Weighted clusters for the SU(3) Heisenberg model on a six-coordinated tetragonal net, J = (1, 0.2)

SU(3) spins, each with three colours, sit on an infinite six-coordinated tetragonal net. Its 3D cell has eight sites (A1 to A8), and A5(0,1,0) is A5 shifted by (0,1,0) cells. Each cell's 24 bonds form two symmetry classes:
class 1, J₁ = 1: A1–A5, A1–A5(0,1,0), A2–A3, A2–A3(−1,0,0), A4–A7(0,1,0), A4–A7(1,1,0), A6–A8, A6–A8(0,−1,0) (making chains)
class 2, J₂ = 0.2: A1–A2, A1–A2(1,1,1), A1–A4, A1–A4(0,1,1), A2–A8, A2–A8(1,0,1), A3–A5(1,0,0), A3–A5(0,−1,−1), A3–A6, A3–A6(1,0,1), A4–A8(1,0,0), A4–A8(1,0,1), A5–A7, A5–A7(0,1,1), A6–A7, A6–A7(0,0,−1) (making separate nets)
H = Σ J Pᵢⱼ counts each bond once. Pᵢⱼ swaps two sites' colours. Bound the ground-state energy per site, e.

Bounds are rounded outwards (lower ones down, upper ones up), and a tiny safety margin can shift even round values. Gaps and percentages come from the printed numbers.

Let p₁, p₂ be the means of ⟨P⟩ over each class. Then e = p₁ + 0.4 p₂. The contents of Young diagrams with at most three rows show p₁ ≥ −1 on a bond and 2p₁ + p₂ ≥ −2 on a three-arm star (A1, A2, A5, A5(0,1,0)). Multiplying by 0.2 and 0.4 and summing gives e ≥ −1.0000.

Any state bounds e from above. These repeat a unit along the given cell vectors, perhaps with commuting or disjoint gates on top, so that interval arithmetic can evaluate them on the infinite lattice.
optimized unit | repeated by | e ≤
eight unentangled spins | (1,0,0) (0,1,0) (0,0,1) | 10⁻⁶
four 6-site clusters | (2,1,0) (1,0,1) (0,1,1) | −0.4986
four 6-site clusters joined by four 3-site gates | (2,1,0) (1,0,1) (0,1,1) | −0.5555

For Anderson's cluster bound, spread one cell's total couplings, 8 for p₁ and 3.2 for p₂, over the matching terms in a cluster, to make an operator W. Averaged over its symmetry copies, ⟨W⟩ = 8e in the ground state, so e ≥ λ/8 for its lowest eigenvalue λ. The weights can be tuned, and other terms added with weights that cancel over equivalent places, since neither changes that average. These are five of 38 clusters tried with tuned weights, each the best trade-off of bound and simplicity in its size range, except IV, picked as a weaker contrast:
I, A1 with four of its six neighbours: A1, A4, A2(1,1,1), A5, A5(0,1,0)
II, A1 with its six neighbours: A1, A4, A2(1,1,1), A2, A4(0,1,1), A5, A5(0,1,0)
III, A1 with its six neighbours and two further sites: A1, A4, A2(1,1,1), A2, A4(0,1,1), A5, A5(0,1,0), A3(−1,0,0), A7(0,2,1)
IV, a hexagon with two of its 22 neighbours and one further site: A1, A2, A8, A6, A7, A5, A4, A4(−1,0,0), A7(0,1,0)
V, A1 with its six neighbours and four further sites: A1, A4, A2(1,1,1), A2, A4(0,1,1), A5, A5(0,1,0), A7(0,1,0), A3(0,1,1), A3(−1,0,0), A7(0,2,1)

The table has certified lower bounds on e, with the number of free weights in brackets. The gap is from a row's best bound to the best trial state's energy, relative to 1.0222, that state's depth below the infinite-temperature energy 7/15.
cluster | sites | bonds by class | equal weights | tuned weights | added pair terms | added three-site terms | gap | seconds
I | 5 | 2+2 | −0.9263 | none free | none free | none free | 36% | <0.1
II | 7 | 2+4 | −0.9063 | −0.9063 (1) | none free | none free | 34% | 0.3
III | 9 | 4+6 | −0.9092 | −0.8940 (3) | −0.8940 (4) | −0.8921 (8) | 33% | 1
IV | 9 | 4+6 | −1.1147 | −1.0010 (3) | −0.9729 (7) | −0.9456 (13) | 38% | 0.8
V | 11 | 6+8 | −0.9108 | −0.8892 (5) | −0.8882 (9) | not run | 33% | 7
On V, tuned weights close 6.1% of the gap from −0.9108 and added pair terms 0.28%. The 7 sites of II beat the 9 of IV by 0.0393.

Number the sites of III from 1 to 9. Each row's terms share its weight evenly.
for | terms | equal weight | mean in a ground state of that W | tuned weight
p₁ | 1–6, 1–7 | 4 | −0.913 | 7.5
p₁ | 4–8, 5–9 | 4 | −0.988 | 0.5
p₂ | 1–2, 1–3 | 16/15 | 0.079 | 1.3
p₂ | 1–4, 1–5 | 16/15 | 0.269 | 1.3
p₂ | 6–8, 7–9 | 16/15 | −0.039 | 0.6
Equal weights let p₂ be −0.039 on 6–8 but 0.269 on the equivalent 1–4. Tuning gives these two terms the weights 0.30 and 0.65, and both means become 0.192 in a mixture of the tuned W's lowest states. For the Young diagrams [5,3,1], [5,2,2], [4,3,2], [4,4,1], [3,3,3], W's lowest levels are −7.1518, −7.1504, −7.1226, −7.1026, −7.0842, and no other sector goes below the least of them. With these rounded weights, interval Cholesky factorization proves W ≥ −7.1519, so e ≥ −0.8940.

The best lower bound is the table's entry for V with added pair terms, whose certificate isn't printed. So −0.8882 ≤ e ≤ −0.5555, which is 0.5555 to 0.8882 below the unentangled state's 0.
uncertified mean | optimum of cluster V | best trial state | difference × coefficient in e
p₁ | −0.9768 | −0.6632 | 0.3136
p₂ | 0.2217 | 0.2690 | 0.0189
The last column adds up to 0.3325, which differs from cluster V's gap of 0.3327 owing to rounding.

Retuning cluster III, without added terms, at other values of J₂ gives these bounds, beside its uncertified means:
J₂ | e ≥ | p₁ | p₂
−0.4 | −1.3855 | −0.87 | 0.65
−0.2 | −1.1606 | −0.97 | 0.48
0 | −1.0001 | −1.00 | 0.33
0.4 | −0.8489 | −0.88 | 0.03
0.6 | −0.8627 | −0.75 | −0.10
1 | −1.0001 | −0.29 | −0.35
Used as a trial state at another J₂, the original ground state has energy e + (2p₂)(J₂ − 0.2), which can't be below that row's bound. Since e ≤ −0.5555, J₂ = 1 gives p₂ ≥ (−1.0001 + 0.5555)/1.6 ≥ −0.278 and J₂ = −0.4 gives p₂ ≤ (−1.3855 + 0.5555)/(−1.2) ≤ 0.692.